The magnetic field that flips a spin in Si¹²⁺

In atomic units and in the continuum, two electrons with g-factor 2 have H = Σ ((pᵢ + B × rᵢ/2)²/2 − 14/rᵢ + B·sᵢ) + 1/r₁₂. Bound B*, the infimum of the field strengths at which the lowest triplet is below the lowest singlet.

Final and intermediate bounds are rounded outwards (lower ones down, upper ones up), with their coefficients rounded in the safe direction. Gaps come from the printed bounds.

1. Triplets from below. Drop the repulsion, so that a triplet fills two different orbitals. With m the angular momentum along B and ρ the distance from that axis, the field adds mB/2 + B²ρ²/8, so levels with m = 0 can only rise. For m ≠ 0, (m² − 1)/ρ² + B²ρ²/4 ≥ B√(m² − 1) ≥ B(|m| − 1) gives (m/ρ + Bρ/2)² ≥ 1/ρ² − B, so those lie at most B/2 below the field-free 2p level. The two lowest orbitals are at least −98 and −49/2 − B/2, and with their spins a triplet has at least −245/2 − 3B/2.

2. A singlet. Two electrons in e^(−13.7r) repel by 5·13.7/8 and have ⟨ρ²⟩ = 2/13.7², so their energy is 13.7² − (28 − 5/8)·13.7 + B²/(2·13.7²) ≤ −187.3 + 0.00267B². Since −187.3 + 0.00267·40.3² ≤ −245/2 − (3/2)·40.3, no triplet is lower up to B = 40.3.

3. Singlets from below. By the diamagnetic inequality, no singlet lies below the field-free ground state. There the repulsion is at least 1/⟨r₁₂⟩ = 32/5 times the projector on the bare 1s² (Bazley), and the next bare level is 147/2 higher. That gives −196 + min(32/5, 147/2) ≥ −189.6.

4. A triplet at B = 96. e^(−15r) has 15²/2 − 14·15 + 96²/(4·15²) ≤ −87.26, and (x − iy)e^(−13r), with ⟨ρ²⟩ = 6/13², has 13²/2 − 14·13/2 − 96/2 + 3·96²/(4·13²) ≤ −13.60. They are orthogonal and exchange only lowers their determinant, so by Newton's theorem they repel by at most the second's ⟨1/r⟩ = 13/2. With both spins down the total is at most −87.26 − 13.60 + 6.5 − 96 = −190.36 < −189.6, below every singlet.

Result: 40.3 ≤ B* ≤ 96. The gap is 58.0% of the upper bound, 96.

Second case. Two electrons with g-factor 3 have H = Σ ((pᵢ + B × rᵢ/2)²/2 − 14/rᵢ + (3/2)B·sᵢ) + 1/r₁₂.

1. Triplets from below. The two lowest orbitals are at least −98 and −49/2 − B/2, and with their spins a triplet has at least −245/2 − 2B.

2. A singlet. Two electrons in e^(−13.7r) repel by 5·13.7/8 and have ⟨ρ²⟩ = 2/13.7², so their energy is 13.7² − (28 − 5/8)·13.7 + B²/(2·13.7²) ≤ −187.3 + 0.00267B². Since −187.3 + 0.00267·31.1² ≤ −245/2 − 2·31.1, no triplet is lower up to B = 31.1.

3. Singlets from below. As in the last case.

4. A triplet at B = 50. e^(−14r) has 14²/2 − 14·14 + 50²/(4·14²) ≤ −94.81, and (x − iy)e^(−10r), with ⟨ρ²⟩ = 6/10², has 10²/2 − 14·10/2 − 50/2 + 3·50²/(4·10²) ≤ −26.25. They are orthogonal and exchange only lowers their determinant, so by Newton's theorem they repel by at most the second's ⟨1/r⟩ = 10/2. With both spins down the total is at most −94.81 − 26.25 + 5 − 75 = −191.06 < −189.6, below every singlet.

Result: 31.1 ≤ B* ≤ 50. The gap is 37.8% of the upper bound, 50.